Anharmonic zero-point energy of singlet FGeBr

In dimensionless normal coordinates q ∈ ℝ³, without rotational and Coriolis terms, model singlet FGeBr by H = Σωᵢ(pᵢ² + qᵢ²)/2 + V₃ + V₄ + 0.02Σqᵢ⁶, with pᵢ = −i∂ᵢ. In cm⁻¹, ω₁ = 652 (Ge–F stretch), ω₂ = 283 (Ge–Br stretch) and ω₃ = 171 (bend), and

V₃ = −35q₁³ + 5.6q₁²q₂ + 4.2q₁q₂² − 20q₁q₂q₃ + 17q₁q₃² − 9.8q₂³ − 6.3q₂²q₃ − 4.5q₃³,
V₄ = 2.6q₁⁴ − 1.1q₁²q₂² + 4.5q₁²q₂q₃ − 4.4q₁²q₃² + 0.49q₂⁴ + 0.51q₂²q₃² + 0.45q₃⁴.

These are the leading terms, rounded, of a fit to B3LYP/def2-TZVPP gradients, and the sextic wall is added by hand. Bound the lowest eigenvalue E. All claims are about this model, not about experiment.

Bounds, including any figure marked "at least", are rounded outwards (lower ones down, upper ones up), and the threshold for t is rounded up. Widths and percentages come from the printed numbers.

The wall is needed. Without it, the potential along q = t(1, 0, 1) is 411.5t² − 22.5t³ − 1.35t⁴, negative beyond t = 11.1, so a wave packet moved out there has arbitrarily low energy.

The harmonic ground state has energy 553, plus ¾(2.6 + 0.49 + 0.45) + ¼(−1.1 − 4.4 + 0.51) = 1.4075 from V₄ and 0.1125 from the wall. So E ≤ 554.52. At second order, V₃'s mean slopes lower this by 41.9²/1304 + 11.9²/566 + 9.9²/342 = 1.883, and its three-quantum states by 0.724 (0.470 from q₁³). The result, 551.913, is no bound.

For polynomials Wᵢ(q), ‖(∂ᵢ + Wᵢ)ψ‖² ≥ 0 says that pᵢ² ≥ ∂ᵢWᵢ − Wᵢ². So E ≥ L if the potential plus Σωᵢ(∂ᵢWᵢ − Wᵢ²)/2 − L is a sum of squares. A semidefinite program finds W and a Gram matrix of size 20, which are then made exact and checked. The slack is the distance from L to the best upper bound, 551.954, relative to the 2.57 by which the harmonic state lies above that.

terms in Wᵢ | coefficients | L | slack | time
linear | 12 | 405.0 | 5720% | 90 ms
linear, and qᵢ², qᵢ³ | 18 | 521.1 | 1200% | 90 ms
any quadratic (without qᵢ³) | 30 | 489.0 | 2450% | 100 ms
cubic in qᵢ and one other mode | 48 | 544.9 | 274% | 100 ms
any cubic | 60 | 551.82 | 5.2% | 200 ms

Ritz's method gives E ≤ 552.655 with up to 2 quanta (10 states), 551.956 with up to 4 quanta (35 states) and 551.954 with up to 6 quanta (84 states). Up to 14 quanta change none of these digits.

The last certificate's largest terms are

W₁ ≈ q₁ − 0.053q₁² − 0.047 − 0.017q₂q₃ + 0.016q₃²
W₂ ≈ q₂ − 0.034q₂² − 0.026 − 0.02q₁q₃ − 0.016q₂q₃
W₃ ≈ 0.999q₃ − 0.04 + 0.037q₁q₃ − 0.026q₃² − 0.02q₁q₂

To first order, −35q₁³ calls for 3·(−35)/1956 = −0.054 as the coefficient of q₁² in W₁; the optimum has −0.053. The dual program is a relaxation: it minimizes the energy over moments of q that obey just these inequalities. The next table gives the fall in L when one Wᵢ alone is kept linear, and uncertified moments for linear W / cubic W / the best Ritz state.

mode | loss | ⟨q⟩ | ⟨q²⟩ | ⟨q⁴⟩
1 (652) | 54 | −0.0003 / 0.064 / 0.064 | 0.654 / 0.509 / 0.508 | 37.61 / 0.71 / 0.78
2 (283) | 14 | −0.024 / 0.041 / 0.041 | 0.734 / 0.503 / 0.503 | 19.76 / 0.76 / 0.76
3 (171) | 4.8 | 0.088 / 0.058 / 0.058 | 0.946 / 0.506 / 0.506 | 50.04 / 0.78 / 0.77

Of the first row's slack, the second row (one-mode terms) removes 79%, and the fourth (those and pairs of modes) 95%. For this model of singlet FGeBr, 551.82 ≤ E ≤ 551.954, a width of 0.024% of E. The harmonic value 553 is too high by at least 1.0, and the second-order one is not excluded. With the wall raised from 0.02, the same methods give [552.00, 552.20] (width 0.20) at 0.06 and [552.50, 553.01] (width 0.51) at 0.2.

Gaps and ratios use the printed bounds unless stated. Intermediate decimals and uncertified values are each rounded from full precision. The final lower bound is the row 'any cubic', and needs its whole certificate, not just the terms printed.